Contact forces on a line: energy bounds for AAABC with masses 2 : 1 : 1

Particles on a continuous line, at zero total momentum, have H = Σpᵢ²/2mᵢ − Σgᵢⱼ δ(xᵢ − xⱼ), with ħ = 1, masses m_A = 2, m_B = 1 and m_C = 1, and couplings g_AA = 1, g_AB = 2, g_AC = 0 and g_BC = 1. Like particles are bosons. Bound the bottom E of the spectrum of AAABC, and test its stability.

Bounds given as decimals are rounded outwards (lower ones down, upper ones up), and decimal values of ε down. Percentages come from the printed numbers.

Pairs. If the kinetic energy is shared out as Σaᵢⱼpᵢⱼ², with pᵢⱼ conjugate to xᵢ − xⱼ, each attractive pair contributes at least −g²/4a. With μ the reduced mass, the naive a = 1/(8μ) drops the pairs' overall motion, and Hall and Post's a = (mᵢ + mⱼ)/(2μΣm) does not. Their optimized version also mixes spectators' momenta into each pᵢⱼ (particles are numbered alphabetically). Percentages are gaps to the best upper bound, relative to its size.
The attractive pairs AA, AB and BC get a = (1/8, 3/16, 1/4) and E ≥ 3 × (−2) + 3 × (−16/3) − 1 = −23 (145%), or a = (1/4, 9/32, 1/4) and E ≥ 3 × (−1) + 3 × (−32/9) − 1 = −44/3 (56%). With p₁₂ = (p₁ − p₂)/2, p₁₄ = (p₁ − p₄)/2 + (1/48)(p₂ + p₃) + (1/24)p₅ and p₄₅ = (p₄ − p₅)/2 + (193/438)(p₁ + p₂ + p₃), the shares can be a = (0.2053, 0.4182, 0.6315), rounded down, and E ≥ −11.223 (19%).

Orderings. Cut space into the orderings of the particles, and split each contact's g into shares y and y′ for the two orderings that meet there. In one ordering, give the particles numbers u that step up by y from left to right. Completing the squares |∂ᵢΨ + 2mᵢuᵢΨ|², with Σmu shifted to 0, absorbs those shares and leaves the energy ε = −2[Σmu² − (Σmu)²/Σm], so E ≥ min ε. One choice is y = g/2. Another is Barta's, 2mᵢuᵢ = −∂ᵢ ln ψ for ψ = exp(−Σκᵢⱼ|xᵢ − xⱼ|) with κ = μg, and then ε is ψ's local energy. Mirror images are counted together.
Here κ = 1 (AA), 4/3 (AB), 0 (AC) and 1/2 (BC).
ordering | ε for y = g/2 | 2mu from ψ | its ε
AAABC | −183/16 | −10/3, −4/3, 2/3, 7/2, 1/2 | −115/12
AAACB | −63/16 | −10/3, −4/3, 2/3, −1/2, 9/2 | −163/12
AABAC | −18 | −10/3, −4/3, 5/6, 10/3, 1/2 | −233/36
AABCA | −183/16 | −10/3, −4/3, 5/6, 1/2, 10/3 | −233/36
AACAB | −3 | −10/3, −4/3, −1/2, 2/3, 9/2 | −163/12
AACBA | −143/16 | −10/3, −4/3, −1/2, 11/6, 10/3 | −281/36
ABAAC | −263/16 | −10/3, −11/6, 4/3, 10/3, 1/2 | −281/36
ABACA | −47/4 | −10/3, −11/6, 4/3, 1/2, 10/3 | −281/36
ACAAB | −63/16 | −10/3, −1/2, −4/3, 2/3, 9/2 | −163/12
BAAAC | −27/4 | −9/2, −2/3, 4/3, 10/3, 1/2 | −163/12
Halving is limited by AABAC, where u = (0, 1/2, 3/2, 5/2, 5/2) and E ≥ −2[43/2 − 10²/8] = −18 (92%). Barta's choice is limited by AAACB, and gives E ≥ −163/12 (45%).

Best shares. Maximizing min ε, with y + y′ ≥ g at each contact, is a convex problem, whose solution is rounded here. The last column compares its multipliers with the orderings' probabilities in the best one-term trial state, each rounded so that they add up to 1.
ordering | y | ε | probability
AAABC | 0.5, 0.5, 1.5, −1.09 | −9.540 | 0.192 / 0.202
AAACB | 0.5, 0.5, −0.52, 2.09 | −9.520 | 0.057 / 0.039
AABAC | 0.5, 0.97, 0.5, −0.56 | −9.534 | 0.173 / 0.198
AABCA | 0.5, 0.93, −0.02, 0.56 | −9.458 | 0.037 / 0.041
AACAB | 0.5, −0.02, 0.52, 1.56 | −9.448 | 0.038 / 0.031
AACBA | 0.5, 0.01, 1.02, 0.44 | −9.546 | 0.032 / 0.033
ABAAC | 0.43, 1.03, 0.5, −0.5 | −9.473 | 0.176 / 0.194
ABACA | 0.4, 1.07, −0.01, 0.5 | −9.584 | 0.038 / 0.040
ACAAB | 0.45, 0.02, 0.5, 1.6 | −9.560 | 0.044 / 0.038
BAAAC | 1.57, 0.5, 0.5, −0.45 | −9.555 | 0.213 / 0.184
So E ≥ −9.584, and with six decimals in y, E ≥ −9.525 (1.4%, 0.1 s).

Upper bounds. The state exp(−Σ c × gap between neighbours) is continuous if each rate c depends only on the two groups that the gap separates, and an ordering then has weight Π1/c, as does its mirror image.
Barta's ψ has c = 10/3 (A|AABC), 9/2 (B|AAAC), 1/2 (C|AAAB), 14/3 (AA|ABC), 31/6 (AB|AAC), 23/6 (AC|AAB) and 4 (BC|AAA), and the weighted mean of its ε gives E ≤ −403/44. Rates (3.7, 3.9, 0.76, 5.1, 5.2, 4.2, 4.1) give −9.347, and a sum of six such terms gives −9.392 (11 s).

Result. The same method bounds the fragments, whose energies are the break-up thresholds. For the whole cluster, −9.525 ≤ E ≤ −9.392. The thresholds obey E(AAAB) ≥ −9.115, E(AABC) ≥ −4.602, E(AAB) + E(AC) ≥ −4.217 and E(AAA) + E(BC) ≥ −2.250, and the rest are no lower than the last, so AAABC is stable by at least 0.27.